Energy bounds for the spin-½ Heisenberg chain with bonds from the substitution A → AB, B → AAA

An infinite chain has spins Sₙ of length ½ (ħ = 1). A bond of type A adds 0.5 Sₙ·Sₙ₊₁ to H, and one of type B adds Sₙ·Sₙ₊₁. The letters are those of the infinite word that A → AB, B → AAA generates. Bound the ground-state energy per site, e.

Bounds are rounded outwards (lower ones down, upper ones up). Gaps come from the printed bounds.

The word begins ABAAAABABABABAAAABAAAABA. The letter counts transform by [[1, 3], [1, 0]], with leading eigenvalue (1 + √13)/2, so A and B have frequencies (5 − √13)/2 and (−3 + √13)/2. Counting longer words in the substituted ones gives theirs likewise. Share each term equally among the windows of three spins that hold it. H is the sum of the windows' operators, so e is at least the mean of their lowest levels.

bonds | frequency | operator | lowest level
AA | 4 − √13 | 0.25 S₁·S₂ + 0.25 S₂·S₃ | −0.25
AB | (−3 + √13)/2 | 0.25 S₁·S₂ + 0.5 S₂·S₃ | −(3 + 2√3)/16 ≈ −0.4040
BA | (−3 + √13)/2 | 0.5 S₁·S₂ + 0.25 S₂·S₃ | −(3 + 2√3)/16 ≈ −0.4040

So e ≥ −0.3433.

On four spins equal shares give −0.3608. Shares may depend on the word, if they still add up along the chain. These optimized and rounded ones do better:

bonds | frequency | operator | lowest level
AAA | (8 − 2√13)/3 | 0.1 S₁·S₂ + 0.3 S₂·S₃ + 0.1 S₃·S₄ | −(5 + 2√7)/40 ≈ −0.2573
AAB | (4 − √13)/3 | 0.1 S₁·S₂ + 0.4 S₂·S₃ + 0.5 S₃·S₄ | −(5 + 2√7)/20 ≈ −0.5146
ABA | (−3 + √13)/2 | 0 | 0
BAA | (4 − √13)/3 | 0.5 S₁·S₂ + 0.4 S₂·S₃ + 0.1 S₃·S₄ | −(5 + 2√7)/20 ≈ −0.5146
BAB | (−17 + 5√13)/6 | 0.5 S₁·S₂ + 0.5 S₂·S₃ + 0.5 S₃·S₄ | −(3 + 2√3)/8 ≈ −0.8080

So e ≥ −0.3414.

On five spins equal shares give −0.3338. These optimized and rounded ones do better:

bonds | frequency | operator | lowest level
AAAA | (4 − √13)/3 | 0.08 S₁·S₂ + 0.16 S₂·S₃ + 0.18 S₃·S₄ + 0.08 S₄·S₅ | −0.2341
AAAB | (4 − √13)/3 | 0.08 S₁·S₂ + 0.16 S₂·S₃ + 0.1 S₃·S₄ + 0.08 S₄·S₅ | −0.2017
AABA | (4 − √13)/3 | 0.08 S₁·S₂ + 0.2 S₂·S₃ + 0.42 S₃·S₄ + 0.12 S₄·S₅ | −0.4050
ABAA | (4 − √13)/3 | 0.12 S₁·S₂ + 0.42 S₂·S₃ + 0.2 S₃·S₄ + 0.08 S₄·S₅ | −0.4050
ABAB | (−17 + 5√13)/6 | 0.12 S₁·S₂ + 0.42 S₂·S₃ + 0.14 S₃·S₄ + 0.08 S₄·S₅ | −0.3927
BAAA | (4 − √13)/3 | 0.08 S₁·S₂ + 0.1 S₂·S₃ + 0.18 S₃·S₄ + 0.08 S₄·S₅ | −0.2141
BABA | (−17 + 5√13)/6 | 0.08 S₁·S₂ + 0.12 S₂·S₃ + 0.42 S₃·S₄ + 0.12 S₄·S₅ | −0.3897

So e ≥ −0.3260.

From above, cut the chain into blocks in symmetrized ground states, so that cut bonds average to zero. For example, open blocks have ground energies −0.375 for A, −0.750 for B, −0.808 for AAA, −1.161 for AAB, −1.000 for ABA and −1.526 for BAB. Optimized cuts give e ≤ −0.276 for blocks of up to 2 spins, −0.297 for 4, −0.303 for 6, −0.3067 for 8, −0.3085 for 10, −0.3097 for 12 and −0.3101 for 14. With up to six, the main blocks are BABAB (34% of the spins), BAAA (16%) and ABAAA (15%). After 8 substitutions A and B become blocks of 725 and 942 spins that tile the chain with the frequencies of A and B. On them, matrix-product states of bond dimension 16 have energies of at most −226.05 and −296.40, so the mean energy over the mean length gives e ≤ −0.3128.

In the optimized lower bounds below, each window may pass to the next any operator on their common spins, which can beat the shares printed above. A gap is the distance to −0.3128, as a fraction of |e| ≈ 0.3128.

spins | words | equal shares | gap | optimized | gap | time
3 | 3 | −0.3433 | 9.8% | −0.3433 | 9.8% | 0.08 s
4 | 5 | −0.3608 | 15% | −0.341 | 9.0% | 0.2 s
5 | 7 | −0.3338 | 6.7% | −0.326 | 4.2% | 0.4 s
6 | 9 | −0.340 | 8.7% | −0.3198 | 2.2% | 0.8 s
7 | 11 | −0.330 | 5.5% | −0.3165 | 1.2% | 1 s
8 | 13 | −0.331 | 5.8% | −0.3157 | 0.93% | 6 s

Hence −0.3157 ≤ e ≤ −0.3128. The lower bound comes from the optimized windows of eight spins in this table, by a separate certificate that is not printed.